A one-dimensional cluster A₂BC with contact forces

The real line holds two bosons A of mass 2, one particle B of mass 4 and one particle C of mass 1. H = Σpᵢ²/2mᵢ + Σgᵢⱼδ(xᵢ − xⱼ) over six pairs (ħ = 1), where g(AA) = −2, g(AB) = −1, g(AC) = 0 and g(BC) = −1. Is A₂BC stable, and where is the bottom E of its spectrum?

Decimal bounds, including those on the margin of stability, are rounded outwards (lower ones down, upper ones up). Percentages come from the printed bounds.

A pair of reduced mass μ has the cusp exp(−κ|x|), with κ = −μg: κ(AA) = 2 × 1 = 2, κ(AB) = 1 × 4/3 = 4/3, κ(AC) = 0 × 2/3 = 0 and κ(BC) = 1 × 4/5 = 4/5. So A₂ is bound at −½ × 2 × 2 = −2, AB is bound at −½ × 4/3 × 1 = −2/3 and BC is bound at −½ × 4/5 × 1 = −2/5.

Hall–Post: the internal kinetic energy is the sum of the pairs' relative ones with weights (mᵢ + mⱼ)/9, and each weight divides that pair's energy. That gives E ≥ −2/(4/9) − 2 × (2/3)/(2/3) − (2/5)/(5/9) = −361/50 = −7.2200.

Barta: E is at least the least Hψ/ψ of any positive ψ. The product ψ of the six cusps cancels every δ, and decays in each gap at the rate a = Σκ of the pairs spanning it. With vᵢ = −∂ᵢ ln ψ/mᵢ, the six orderings up to reflection have
ordering | a | v | Hψ/ψ = −Σ½mv² | probability
AABC | 10/3, 8/3, 4/5 | −5/3, 1/3, 7/15, 4/5 | −25/9 − 1/9 − 98/225 − 8/25 = −164/45 | 5/14
AACB | 10/3, 8/3, 52/15 | −5/3, 1/3, −4/5, 13/15 | −25/9 − 1/9 − 8/25 − 338/225 = −212/45 | 15/182
ABAC | 10/3, 62/15, 4/5 | −5/3, −1/5, 5/3, 4/5 | −25/9 − 2/25 − 25/9 − 8/25 = −268/45 | 50/217
ABCA | 10/3, 62/15, 10/3 | −5/3, −1/5, 4/5, 5/3 | −25/9 − 2/25 − 8/25 − 25/9 = −268/45 | 12/217
ACAB | 10/3, 62/15, 52/15 | −5/3, −4/5, 1/3, 13/15 | −25/9 − 8/25 − 1/9 − 338/225 = −212/45 | 150/2821
BAAC | 52/15, 62/15, 4/5 | −13/15, −1/3, 5/3, 4/5 | −338/225 − 1/9 − 25/9 − 8/25 = −212/45 | 625/2821
The least value, in ABAC and ABCA, proves E ≥ −268/45 ≥ −5.9556. The probabilities go as 1/Πa, and averaging gives E ≤ −164/35 ≤ −4.6857.

The v need not be a gradient. Squaring ∂ᵢ + mᵢvᵢ proves E ≥ −max Σ½mv² whenever the separation speeds of two neighbours, before and after their exchange, add up to at least −2g: 4 for AA, 2 for AB, 0 for AC and 2 for BC. The optimum rounds to this, with v reversed and negated in mirror images.
ordering | v | Σ½mv²
AABC | −1.87, 0.13, 0.6, 1.04 | 4.7746
AACB | −1.7, 0.3, −0.68, 0.88 | 4.76
ABAC | −1.57, −0.12, 1.41, 0.76 | 4.7706
ABCA | −1.49, −0.19, 0.81, 1.46 | 4.75195
ACAB | −1.66, −0.77, 0.21, 0.91 | 4.75235
BAAC | −0.87, −0.32, 1.68, 0.79 | 4.75065
In AABC, for instance, AA has 2 × 2 = 4, AB has 0.47 + 1.53 = 2 with ABAC and BC has 0.44 + 1.56 = 2 with AACB. Hence E ≥ −4.7746.

For an upper bound, let the rate in a gap depend freely on the two groups that it separates: a = 3.4 for A–ABC, 3.5 for B–A₂C, 0.88 for C–A₂B, 3.1 for A₂–BC and 4 for AB–AC.
ordering | probability | v | Σ½mv² | contacts Σga
AABC | 0.3150 | −1.7, 0.15, 0.555, 0.88 | 3.916 | −6.8 − 3.1 − 0.88 = −10.78
AACB | 0.0792 | −1.7, 0.15, −0.4, 0.875 | 4.524 | −6.8 − 3.5 = −10.3
ABAC | 0.2441 | −1.7, −0.15, 1.56, 0.88 | 5.756 | −3.4 − 4 = −7.4
ABCA | 0.0632 | −1.7, −0.15, 0.6, 1.7 | 6.005 | −3.4 − 4 = −7.4
ACAB | 0.0614 | −1.7, −0.6, 0.25, 0.875 | 4.664 | −3.5
BAAC | 0.2371 | −0.875, −0.25, 1.56, 0.88 | 4.415 | −3.5 − 8 = −11.5
The unrounded entries give E ≤ −4.7179, and sums of 3, 8 and 24 such functions, with identical particles told apart and then symmetrized, give −4.7243, −4.7358 and −4.7386 (1.2 s).

Against E ≤ −4.7386, relative gaps are 52% for Hall–Post, 26% for Barta and 0.53% for the unrounded v, whose bound is −4.7637 (20 ms). Uncertified, the optimum's multipliers (and the trial state) give probability 0.280 (0.303) to AABC, 0.269 (0.252) to ABAC and 0.240 (0.240) to BAAC, the trial state's three likeliest orderings, while ⟨δ⟩ is 2.32 (2.31) for AA, 2.02 (2.02) for AB, 0.63 (0.65) for AC and 0.84 (0.83) for BC.

The same bound on the fragments gives thresholds of at least −4.3344 for C + A₂B, −12/5 for A₂ + BC, at least −2.0001 for B + A₂C, at least −1.0840 for A + ABC and −2/3 for AB + AC. So A₂BC is stable, by at least 0.4042, or about 8.5% of |E|.